Consistent marginals for the spin-(1, 3/2) XXZ two-leg ladder with single-ion anisotropy

Each cell n ∈ ℤ has spins aₙ and bₙ of lengths 1 and 3/2 (ħ = 1), and

H = Σₙ [aˣₙaˣₙ₊₁ + aʸₙaʸₙ₊₁ + bˣₙbˣₙ₊₁ + bʸₙbʸₙ₊₁ + 0.5 (aᶻₙaᶻₙ₊₁ + bᶻₙbᶻₙ₊₁) − (aˣₙbˣₙ + aʸₙbʸₙ) − 0.5 aᶻₙbᶻₙ − (aᶻₙ)² − (bᶻₙ)²].

Bound the ground-state energy per cell, e, by requiring a cluster's density matrix to look translation invariant.

Gaps and percentages come from the printed, rounded numbers, unless stated otherwise.

On the consecutive sites b₁, a₂, b₂, a₃, b₃ (written b₁…b₃), sharing each term equally among its copies gives

K = aˣ₂aˣ₃ + aʸ₂aʸ₃ + (1/2) (bˣ₁bˣ₂ + bʸ₁bʸ₂ + bˣ₂bˣ₃ + bʸ₂bʸ₃ + aᶻ₂aᶻ₃) + (1/4) (bᶻ₁bᶻ₂ + bᶻ₂bᶻ₃) − (1/2) [aˣ₂bˣ₂ + aʸ₂bʸ₂ + aˣ₃bˣ₃ + aʸ₃bʸ₃ + (aᶻ₂)² + (aᶻ₃)²] − (1/4) (aᶻ₂bᶻ₂ + aᶻ₃bᶻ₃) − (1/3) [(bᶻ₁)² + (bᶻ₂)² + (bᶻ₃)²],

whose translates add up to H. The lowest sectors of K begin at −6.911 for total Sᶻ = ±½ (96 states), −6.9737 for ±3/2 (81) and −6.455 for ±5/2 (57). So e ≥ −6.9737 (bounds are verified and rounded outwards). Averaged over translations, the true state has the same reduced density matrix (marginal) on b₁a₂b₂ and b₂a₃b₃, and minimizing ⟨K⟩ under that condition raises the bound to −6.9125. To see what matters, each row below requires one more operator to have the same mean on all its copies in the cluster. Each was picked for its gain and simplicity, from up to 13 tried at that step.

operator | copies' means in the previous optimal density matrix | e ≥ | part of the full gain so far | lost if only this row is dropped (from unrounded values)
(bᶻₙ)² | 1.72, 1.35, 1.50 | −6.9250 | 80% | 24%
aˣₙbˣₙ + aʸₙbʸₙ | 1.008, 1.060 | −6.9218 | 85% | 17%
aᶻₙbᶻₙ | 0.205, 0.260 | −6.9162 | 94% | 12%
(aᶻₙ)² | 0.639, 0.656 | −6.9151 | 96% | 3%
bˣₙaˣₙ₊₁ + bʸₙaʸₙ₊₁ | −1.067, −1.096 | −6.9144 | 97% | 2%
(bᶻₙ)³aᶻₙ₊₁ | −0.630, −0.588 | −6.9137 | 98% | 1%

The multipliers of these conditions add terms that cancel between translates. Rounded, they give the certificate

K′ = aˣ₂aˣ₃ + aʸ₂aʸ₃ + 0.5 (bˣ₁bˣ₂ + bʸ₁bʸ₂) + 0.5 (bˣ₂bˣ₃ + bʸ₂bʸ₃) + 0.5 aᶻ₂aᶻ₃ + 0.25 bᶻ₁bᶻ₂ + 0.25 bᶻ₂bᶻ₃ − 0.9 (aˣ₂bˣ₂ + aʸ₂bʸ₂) − 0.1 (aˣ₃bˣ₃ + aʸ₃bʸ₃) − 0.5 aᶻ₂bᶻ₂ − 0.68 (aᶻ₂)² − 0.32 (aᶻ₃)² − 0.22 (bᶻ₁)² − 0.58 (bᶻ₂)² − 0.2 (bᶻ₃)² + 0.08 (bˣ₁aˣ₂ + bʸ₁aʸ₂) − 0.08 (bˣ₂aˣ₃ + bʸ₂aʸ₃) − 0.04 (bᶻ₁)³aᶻ₂ + 0.04 (bᶻ₂)³aᶻ₃.

The lowest sectors of K′ begin at −6.9146 for total Sᶻ = ±½, −6.913 for ±3/2 and −6.357 for ±5/2. So e ≥ −6.9146. The last row's −6.9137 uses the multipliers before rounding, and the full −6.9125 uses all the conditions, in separate certificates.

Matrix-product states of bond dimension χ give e ≤ −6.377 (χ = 2), −6.529 (χ = 4), −6.562 (χ = 8), −6.572 (χ = 16) and −6.574 (χ = 32). The best product state found has −6.142, so the correlation energy is about 0.432. The table's three lower bounds impose no condition, equal means for the terms of H, and equal marginals. The gap from the third to −6.574 is given relative to the correlation energy.

best cluster tried of each length | states | no condition | terms of H | marginals | gap | time
a₁…b₂ | 144 | −7.440 | −7.440 | −7.440 | 200% | 0.1 s
b₁…b₃ | 576 | −6.9737 | −6.915 | −6.9125 | 78% | 0.7 s
a₁…b₃ | 1728 | −6.773 | −6.704 | −6.692 | 27% | 9 s

Hence −6.692 ≤ e ≤ −6.574. The lower bound comes from the marginals on a₁…b₃, by a separate certificate that is not printed. On a₁…b₃, operators outside H close 9% of the gap left at −6.704.

uncertified mean (a selection) | optimum on 5 spins | on 6 | trial state
aˣₙaˣₙ₊₁ + aʸₙaʸₙ₊₁ | −1.180 | −1.066 | −1.041
bˣₙbˣₙ₊₁ + bʸₙbʸₙ₊₁ | −1.991 | −2.156 | −2.142
aᶻₙaᶻₙ₊₁ | −0.488 | −0.249 | −0.208
bᶻₙbᶻₙ₊₁ | −0.894 | −0.645 | −0.540
aˣₙbˣₙ + aʸₙbʸₙ | 1.036 | 1.286 | 1.310
aᶻₙbᶻₙ | 0.207 | 0.041 | 0.044
(aᶻₙ)² | 0.643 | 0.594 | 0.590
(bᶻₙ)² | 1.269 | 1.123 | 1.095

The optimum has entropy 2.00 bits on b₁…b₃ but 3.17 on b₁a₂b₂, a drop that no translation-invariant state can have. On a₁…b₃ the drop is 0.59 bits.

With coefficient g on O = (aᶻₙ)² + (bᶻₙ)², equal marginals within b₁…b₃ and freshly optimized trial states with χ ≤ 16 give:

g | e ≥ | e ≤ | product state | gap | ⟨O⟩ at the optimum | in the trial state
−0.25 | −5.765 | −5.453 | −5.071 | 82% | 1.333 | 1.341
−0.5 | −6.109 | −5.799 | −5.409 | 79% | 1.418 | 1.432
−1 | −6.9125 | −6.572 | −6.142 | 79% | 1.912 | 1.681
−1.5 | −8.071 | −7.745 | −7.250 | 66% | 2.663 | 2.944
−2 | −9.493 | −9.260 | −8.875 | 61% | 2.965 | 3.088